Bounds on the spread of a π₁ hole in 3-borylpyridine

3-Borylpyridine, C₅H₆BN, is the planar ring N–CH–C(BH₂)–CH–CH–CH, numbered 1 to 6 in that order, with B7 on C3. The ring atoms lie on a circle in the yz plane, with z pointing from its centre to N1 and numbers increasing from +z towards +y, and outside bonds are radial (120° angles within substituents). It has N1–C2 = 1.33, C2–C3 = 1.42, C3–C4 = 1.41, C4–C5 = 1.39, C5–C6 = 1.40, C6–N1 = 1.33, C3–B7 = 1.55, C–H = 1.09 and B–H = 1.19 Å. Ĥ is the Coulomb Hamiltonian of 6 π electrons (42 more are frozen) in 7 orbitals: π₁² π₂² π₃² of Hartree–Fock (RHF) in cc-pVDZ, and the 4 virtual π combinations closest to the STO-3G space. Its rounded integrals define a finite-basis problem, not the continuum one. Energies are in eV, with totals counted from E(RHF) = −271.971 Eh. The Fock levels are π₁ −14.74 (28% on N1), π₂ −10.49 (34% on C4), π₃ −9.59 (27% on C5), π₄ 3.86 (46% on B7), π₅ 5.89 (30% on C2), π₆ 8.03 (41% on B7) and π₇ 12.55 (24% on C3). Percentages are uncertified weights of orbitals on atoms and, below, of vectors in excitations i → a of the RHF determinant (only the largest are listed).

ψ is the lowest of 490 ¹A′ states (in Cs). An electron is suddenly removed from π₁. Bound the probability F(t) that the ion is left less than t above ψ, from k Lanczos steps on the normalized hole state. Their diagonal and off-diagonal elements a_k and b_k are fixed by its first 2k energy moments (ψ comes from an untimed, verified diagonalization). Bounds are rounded outwards. Widths are taken from the printed bounds; other table entries, intermediate steps and diagnostics use unrounded values.

The π₁ spin orbital has occupation 0.9811, and its hole spreads over 490 ²A″ states with mean a₁ = 15.134, against Koopmans' 14.74. The variance, b₁² = 3.183², is 18% π₂² → π₅, 13% π₃² → π₅ and 13% π₂ π₃ → π₄. By Cantelli, F(11) ≤ 3.183²/(3.183² + 4.134²) ≈ 0.373 and F(23) ≥ 7.866²/(3.183² + 7.866²) ≈ 0.859.

With a₂ = 21.910 and b₂ = 6.392, the orthonormal polynomials at t = 17 are p₁ = 1.866/3.183 = 0.5862 and p₂ = (−4.910×0.5862 − 3.183)/6.392 = −0.9483. So a line at 17 can hold at most 1/(1 + 0.5862² + 0.9483²) ≈ 0.446. It does so when the Lanczos matrix is extended to 3×3 with the diagonal element 17 − 6.392×0.5862/(−0.9483) ≈ 21.0, which gives the rounded weights 0.5219 at 12.7, 0.4458 at 17 and 0.0322 at 28.3. By the Chebyshev–Markov–Stieltjes inequalities, its weight below t, without and with that line, encloses the true one: F(17) is in [0.521, 0.968]. No gap is needed.

The chain goes on with (a, b) = (30.9, 7.0), (38.6, 11.9), …, and 32 steps take 7 ms. The table bounds F(t), and its last row the most that any cell of a fine partition of the energy axis can hold:
t | k = 1 | k = 2 | k = 4 | k = 8 | k = 16 | k = 32
11 | [0, 0.373] | [0, 0.178] | [0, 0.014] | [0, 0.001] | [0, 0.001] | [0, 0.001]
13 | [0, 0.690] | [0, 0.610] | [0, 0.390] | [0, 0.032] | [0, 0.003] | [0, 0.001]
14 | [0, 0.888] | [0, 0.885] | [0.319, 0.776] | [0.704, 0.735] | [0.729, 0.732] | [0.730, 0.731]
15 | [0, 0.999] | [0.111, 0.941] | [0.613, 0.788] | [0.725, 0.738] | [0.730, 0.732] | [0.730, 0.731]
16 | [0.068, 1] | [0.345, 0.957] | [0.678, 0.806] | [0.728, 0.742] | [0.730, 0.734] | [0.730, 0.732]
17 | [0.255, 1] | [0.521, 0.968] | [0.703, 0.837] | [0.729, 0.755] | [0.730, 0.742] | [0.732, 0.734]
19 | [0.595, 1] | [0.706, 0.987] | [0.730, 0.965] | [0.731, 0.958] | [0.739, 0.934] | [0.750, 0.855]
23 | [0.859, 1] | [0.859, 1] | [0.944, 0.995] | [0.960, 0.991] | [0.968, 0.987] | [0.975, 0.982]
any one line | ≤ 1 | ≤ 0.91 | ≤ 0.76 | ≤ 0.74 | ≤ 0.74 | ≤ 0.74

Diagonalization (uncertified) finds the main lines 0.73 at 13.38 (70% π₁ hole), 0.011 at 17.75 (23% π₂ π₃ → π₄), 0.19 at 19.16 (20% π₂² → π₅) and 0.015 at 20.78 (12% π₁ π₃ → π₄). The widest interval left, at t = 19, is 0.16 eV from the line at 19.16. By k = 32, at least 26% of the π₁ hole is provably outside its strongest line.

For each hole, the same bounds on F at a window's two ends bound the weight in it:
hole | occupation | a₁ | b₁ | k | heaviest Ritz line | window | weight in it
π₁ | 0.981 | 15.13 | 3.18 | 32 | 0.731 at 13.38 | 11 to 15 | [0.730, 0.731]
π₂ | 0.962 | 11.21 | 3.25 | 32 | 0.931 at 10.37 | 8 to 12 | [0.930, 0.931]
π₃ | 0.961 | 10.30 | 2.86 | 32 | 0.952 at 9.68 | 8 to 12 | [0.952, 0.953]